7 repelling beads joined by 10 springs

Classical beads a to g move in three dimensions. Each of the springs ab, ae, af, bc, cd, cf, cg, de, dg, ef has the energy r²/2, and each of the 21 pairs of beads adds −ln r, r being their distance. Springs can cross. Enclose the lowest energy E₀.

Bounds are rounded outwards (lower ones down, upper ones up), the best c down, and energies in other dimensions up. Gaps come from the printed bounds.

For any w > 0, −ln r ≥ m(w) − wr²/2 with m = (1 + ln w)/2, and equality at w = 1/r². Giving each pair a weight w leaves Σ m(w) plus a quadratic form in the positions, with the matrix Ω = L − L(w), where L is the springs' graph Laplacian and L(w) that of the weights. So Ω ⪰ 0 proves E₀ ≥ Σ m(w).

Equal weights. The degrees are 3, 2, 4, 3, 3, 3, 2, and det(λ − L) = λ(λ⁶ − 20λ⁵ + 160λ⁴ − 652λ³ + 1418λ² − 1548λ + 658). Its lowest nonzero root, 1.2143, must cover the eigenvalue 7w of L(w), so w = 0.1734 (rounded down) and E₀ ≥ −7.90.

Paths. There are 10, 10, 1 pairs at graph distances D = 1, 2, 3. Try w = c/D². By Cauchy–Schwarz a pair's r² is at most D times the sum of r² along a shortest path, so it loads each spring there by c/D, shared equally among such paths. The loads, divided by c, are
bc cf de: 1 + 3/2 + (1/3)/3 = 2.6111
cg: 1 + 2/2 + (2/3)/3 = 2.2222
ab ae: 1 + 2/2 + (1/3)/3 = 2.1111
cd: 1 + 2/2 = 2
af dg: 1 + 1/2 + (1/3)/3 = 1.6111
ef: 1 + 1/2 = 1.5
Loads up to 1 keep Ω ⪰ 0, so c ≈ 0.3830. The unrounded c gives m ≈ 0.0201, −0.6730, −1.0785 and E₀ ≥ −7.61. Testing Ω directly allows c = 0.4859, for −5.11.

Free weights. E is convex in the Gram matrix of the beads, so its minimum in 6 dimensions is easy to find, and its unrounded distances give the best w, here rounded down.
pairs | D | r | w | m
ab | 1 | 1.457 | 0.47 | 0.1225
ae | 1 | 1.500 | 0.444 | 0.0940
af | 1 | 1.100 | 0.826 | 0.4044
bc | 1 | 1.745 | 0.328 | −0.0574
cd | 1 | 1.269 | 0.62 | 0.2610
cf | 1 | 1.631 | 0.375 | 0.0096
cg | 1 | 1.545 | 0.418 | 0.0639
de | 1 | 1.755 | 0.324 | −0.0635
dg | 1 | 1.235 | 0.655 | 0.2884
ef | 1 | 1.052 | 0.903 | 0.4490
ac | 2 | 2.207 | 0.205 | −0.2924
ad | 2 | 2.807 | 0.126 | −0.5357
bd | 2 | 2.841 | 0.123 | −0.5478
be | 2 | 2.414 | 0.171 | −0.3830
bf | 2 | 1.820 | 0.301 | −0.1003
bg | 2 | 3.218 | 0.0965 | −0.6691
ce | 2 | 1.916 | 0.272 | −0.1510
df | 2 | 2.087 | 0.229 | −0.2370
eg | 2 | 2.909 | 0.118 | −0.5685
fg | 2 | 2.964 | 0.113 | −0.5902
ag | 3 | 3.665 | 0.0744 | −0.7991
Ω has the diagonal 0.855, 0.511, 1.782, 0.923, 0.768, 0.253, 0.525, and exact elimination finds only the positive pivots 0.855, 0.182, 0.1, 0.311, 0.003, 0.003. So E₀ ≥ −3.303. Weights of 14 digits (<0.01 s) give −3.276817, and with the best of 150 descents in 3D,
−3.276817 ≤ E₀ ≤ −3.276816.

Relative to the spring energy, which the virial theorem fixes at 10.5, the gap is 44% with equal weights, 41% with paths, 17% with the best c and under 0.0001% with free weights. The relaxed optimum spans 3 dimensions (numerically), with Σx² = 10.3, 3.59, 0.423 along its principal axes. The best energies found in 1D (0.6191) and in 2D (−3.2019) obey the same bound.